Density-matrix bounds for methylmagnesium chloride (CH₃MgCl) as the Mg–Cl bond stretches, (8e, 7o)

The model geometry is C3v, with these bond lengths in Å: Mg–C 2.08; Mg–Cl 2.21; each C–H 1.10. Angles: C–Mg–Cl 180°, H1–C–Mg 111°. From there Mg–Cl is set to r = 1.9, 2.21, 2.7, 3.2, 3.8, 4.4 and 5.5 Å, the pieces moving rigidly. At each point H is the Coulomb Hamiltonian of 8 electrons in the 7 natural orbitals of a ¹A′ CASSCF/cc-pVDZ solution, with 15 inner orbitals (12 a′, 3 a″) kept full. This finite model is defined by its integrals in double precision, and its lower bounds say nothing about the continuum.

Orbitals at 2.21 Å (Cs labels; outer means beyond the valence shells):
1 (a′): Cl 3s
2 (a′), 3 (a″), 4 (a′): Cl 3p
5 (a′), 6 (a′), 7 (a″): outer Cl d

E(r) is H's lowest singlet eigenvalue, in millihartree (mEh) from −698.803 hartree. The correlation energy will mean its depth below the restricted Hartree–Fock solution of H that is reached from Φ, the closed-shell determinant of these orbitals with most weight in that state. How do the lower bounds hold up along this path, and do MP2 or coupled cluster fall below them?

Energy bounds are rounded outwards (lower ones down, upper ones up), and MP2, CCSD and CCSD(T) energies towards E. The bounds' gaps, and the percentages that follow, come from the printed numbers.

⟨H⟩ is linear in the one- and two-electron density matrices (the moments), so its minimum under conditions that every state obeys is a lower bound, here certified in interval arithmetic. The minimizing moments are called the optimum. With annihilators a, occupations n = a†a and their total N, ⟨B†B⟩ ≥ 0 for any linear combination B of monomials aa (D), a†a† (Q) or a†a (G). For aaa (T1) or a†aa (T2), the three-electron terms cancel in ⟨B†B + BB†⟩ ≥ 0. The moments are spin-invariant, and obey the sum rules ⟨X(N − 8)⟩ = ⟨XS_z⟩ = 0 for X = 1 or a†a.

Full CI gives the trial state Ψ (¹A′), which is numerically exact, so the gaps below are the lower bounds' own slack.
r | natural occupations | weight of Φ | correlation energy | E ≤
1.9 Å | 2.00 1.99 1.99 1.98 0.02 0.02 0.02 | 0.98 | 49.8 | −15.430
2.21 Å | 2.00 1.99 1.99 1.98 0.02 0.01 0.01 | 0.98 | 49.1 | −49.596
2.7 Å | 2.00 1.99 1.99 1.98 0.02 0.01 0.01 | 0.98 | 47.5 | −17.969
3.2 Å | 2.00 1.99 1.99 1.98 0.02 0.01 0.01 | 0.98 | 46.0 | 29.854
3.8 Å | 2.00 1.99 1.99 1.98 0.02 0.01 0.01 | 0.98 | 44.9 | 77.016
4.4 Å | 2.00 1.99 1.99 1.98 0.02 0.01 0.01 | 0.98 | 44.3 | 110.873
5.5 Å | 1.99 1.99 1.99 1.18 0.83 0.01 0.01 | 0.58 | 112 | 115.624

Lower bounds, with each gap as a share of the correlation energy:
r | DQ | DQG | DQG+T1 | DQG+T1+T2
1.9 Å | −211.8 (394%) | −20.11 (9.4%) | −16.709 (2.6%) | −15.486 (0.11%)
2.21 Å | −246.3 (401%) | −54.15 (9.3%) | −50.872 (2.6%) | −49.649 (0.11%)
2.7 Å | −206.4 (397%) | −22.49 (9.5%) | −19.236 (2.7%) | −18.013 (0.093%)
3.2 Å | −150.2 (391%) | 25.27 (10%) | 28.631 (2.7%) | 29.811 (0.093%)
3.8 Å | −97.0 (388%) | 72.38 (10%) | 75.830 (2.6%) | 76.971 (0.10%)
4.4 Å | −60.0 (386%) | 106.19 (11%) | 109.701 (2.6%) | 110.827 (0.10%)
5.5 Å | 3.0 (101%) | 99.37 (15%) | 110.47 (4.6%) | 115.381 (0.22%)
mean seconds | 0.09 | 0.2 | 0.4 | 2.3

Next is the DQG optimum, uncertified. An eigenvalue is the least value of a condition's mean square over B with coefficients of norm 1 (– if above −10⁻⁵). At 5.5 Å another singlet is so close that the optimum may resemble a mixture of states.
r | DQG gap | largest difference from Ψ's occupations | T1 eigenvalue | T2 eigenvalue | gap closed by T1
1.9 Å | 4.68 | 0.0032 | −0.0035 | −0.0052 | 73%
2.21 Å | 4.554 | 0.0034 | −0.0037 | −0.0052 | 72%
2.7 Å | 4.521 | 0.0035 | −0.0037 | −0.0051 | 72%
3.2 Å | 4.584 | 0.0035 | −0.0035 | −0.0049 | 73%
3.8 Å | 4.636 | 0.0038 | −0.0034 | −0.0048 | 74%
4.4 Å | 4.683 | 0.0040 | −0.0034 | −0.0047 | 75%
5.5 Å | 16.254 | 0.16 | −0.0084 | −0.0094 | 68%

At 2.21 Å, Ψ has the leading weights |2222000⟩ 0.977, |2121110⟩ 0.0044, |2211101⟩ 0.0044 (digits are occupations of that point's natural orbitals, in order). The DQG optimum violates T2, for example on orbitals 2, 4 [Cl 3p] and 5, 6 [outer Cl d]. Take B₁ = a†₆↓a₆↑a₄↑ and B₂ = a†₅↓a₆↑a₂↑ (braces are anticommutators).
rounded mean of | Ψ | DQG
{B₁†, B₁} = n₄↑n₆↑(1−n₆↓) + (1−n₄↑)(1−n₆↑)n₆↓ = n₆↓ + n₄↑n₆↑ − n₄↑n₆↓ − n₆↑n₆↓ | 0.0030 | 0.0019
{B₂†, B₂} = n₂↑(1−n₅↓)n₆↑ + (1−n₂↑)n₅↓(1−n₆↑) | 0.0024 | 0.0004
{B₁†, B₂} = −[n₆↑ + (1−n₆↑)]a†₄↑a†₅↓a₆↓a₂↑ = −a†₄↑a†₅↓a₆↓a₂↑ | −0.0018 | −0.0026
In the last column the cross term's size exceeds the Cauchy–Schwarz limit √(0.0019×0.0004) = 0.0009. For B = B₁ + B₂, ⟨B†B + BB†⟩ = 0.0019 + 0.0004 − 2×0.0026 = −0.0029, against 0.0018 in Ψ. Alone, this 2×2 block gives E ≥ −53.84, closing 6.8% of the gap.

That optimum also violates T1, for example on orbitals 2, 4 [Cl 3p] and 5, 6 [outer Cl d]. Take B₁ = a₅↑a₄↓a₂↑ and B₂ = a₆↑a₂↓a₂↑.
rounded mean of | Ψ | DQG
{B₁†, B₁} = n₂↑n₄↓n₅↑ + (1−n₂↑)(1−n₄↓)(1−n₅↑) = 1 − n₂↑ − n₄↓ − n₅↑ + n₂↑n₄↓ + n₂↑n₅↑ + n₄↓n₅↑ | 0.0044 | 0.0045
{B₂†, B₂} = n₂↑n₂↓n₆↑ + (1−n₂↑)(1−n₂↓)(1−n₆↑) | 0.0024 | 0.0002
{B₁†, B₂} = [n₂↑ + (1−n₂↑)]a†₄↓a†₅↑a₆↑a₂↓ = a†₄↓a†₅↑a₆↑a₂↓ | 0.0018 | 0.0026
In the last column the cross term's size exceeds the Cauchy–Schwarz limit √(0.0045×0.0002) = 0.0009. For B = B₁ − 2B₂, ⟨B†B + BB†⟩ = 0.0045 + 4×0.0002 − 4×0.0026 = −0.0051, against 0.0068 in Ψ. Alone, this 2×2 block gives E ≥ −54.07, closing 1.8% of the gap.

At 5.5 Å, where the DQG gap is largest in mEh, Ψ has the leading weights |2222000⟩ 0.580, |2220200⟩ 0.406, |1122110⟩ 0.0022. The DQG optimum violates T2, for example on orbitals 3 [Cl 3p] and 6, 7 [outer Cl d]. For B = a†₆↑a₇↑a₃↑, {B†, B} = n₃↑(1−n₆↑)n₇↑ + (1−n₃↑)n₆↑(1−n₇↑) = n₆↑ − n₃↑n₆↑ + n₃↑n₇↑ − n₆↑n₇↑ has the mean 0.001 in Ψ, but −0.003 in that optimum. Alone, this inequality gives E ≥ 100.00, closing 3.9% of the gap.

That optimum also violates T1, for example on orbitals 2 [Cl 3p] and 6 [outer Cl d]. For B = a₆↑a₂↓a₂↑, {B†, B} = n₂↑n₂↓n₆↑ + (1−n₂↑)(1−n₂↓)(1−n₆↑) = 1 − n₂↑ − n₂↓ − n₆↑ + n₂↑n₂↓ + n₂↑n₆↑ + n₂↓n₆↑ has the rounded mean 0.000 in Ψ, but −0.003 in that optimum. Alone, this inequality gives E ≥ 99.87, closing 3.1% of the gap.

MP2, CCSD (iterated from the CISD amplitudes) and CCSD(T) are floating-point values for the same H, on the restricted Hartree–Fock solution that Φ relaxes to. A value below a lower bound is marked with the first rung that shows it. Unmarked values lie above E.
r | HOMO–LUMO gap (hartree) | MP2 | CCSD | CCSD(T)
1.9 Å | 1.19 | −8.8 | −15.10 | −15.340
2.21 Å | 1.15 | −43.4 | −49.29 | −49.504
2.7 Å | 1.02 | −12.2 | −17.71 | −17.879
3.2 Å | 0.94 | 35.4 | 30.09 | 29.942
3.8 Å | 0.88 | 82.4 | 77.23 | 77.102
4.4 Å | 0.84 | 116.1 | 111.08 | 110.958
5.5 Å | 0.14 | 167.8 | 121.9 | 104.4 < DQG+T1
CCSD(T) is below this H's exact energy at 5.5 Å, by at least 115.381 − 104.4 = 10.981 mEh (9.8% of the correlation energy).

One point's lower bound and another's upper bound enclose E(5.5 Å) − E(2.21 Å), which the trial energies put at 165.22.
conditions | at least | at most | width over that
DQG | 99.37 − (−49.596) = 148.966 | 115.624 − (−54.15) = 169.774 | 13%
DQG+T1 | 110.47 − (−49.596) = 160.066 | 115.624 − (−50.872) = 166.496 | 3.9%
DQG+T1+T2 | 115.381 − (−49.596) = 164.977 | 115.624 − (−49.649) = 165.273 | 0.18%
DQG proves that 2.21 Å is the lowest of these points in this orbital space, whereas DQ cannot rule out 1.9 Å, 2.7 Å, 3.2 Å, 3.8 Å or 4.4 Å.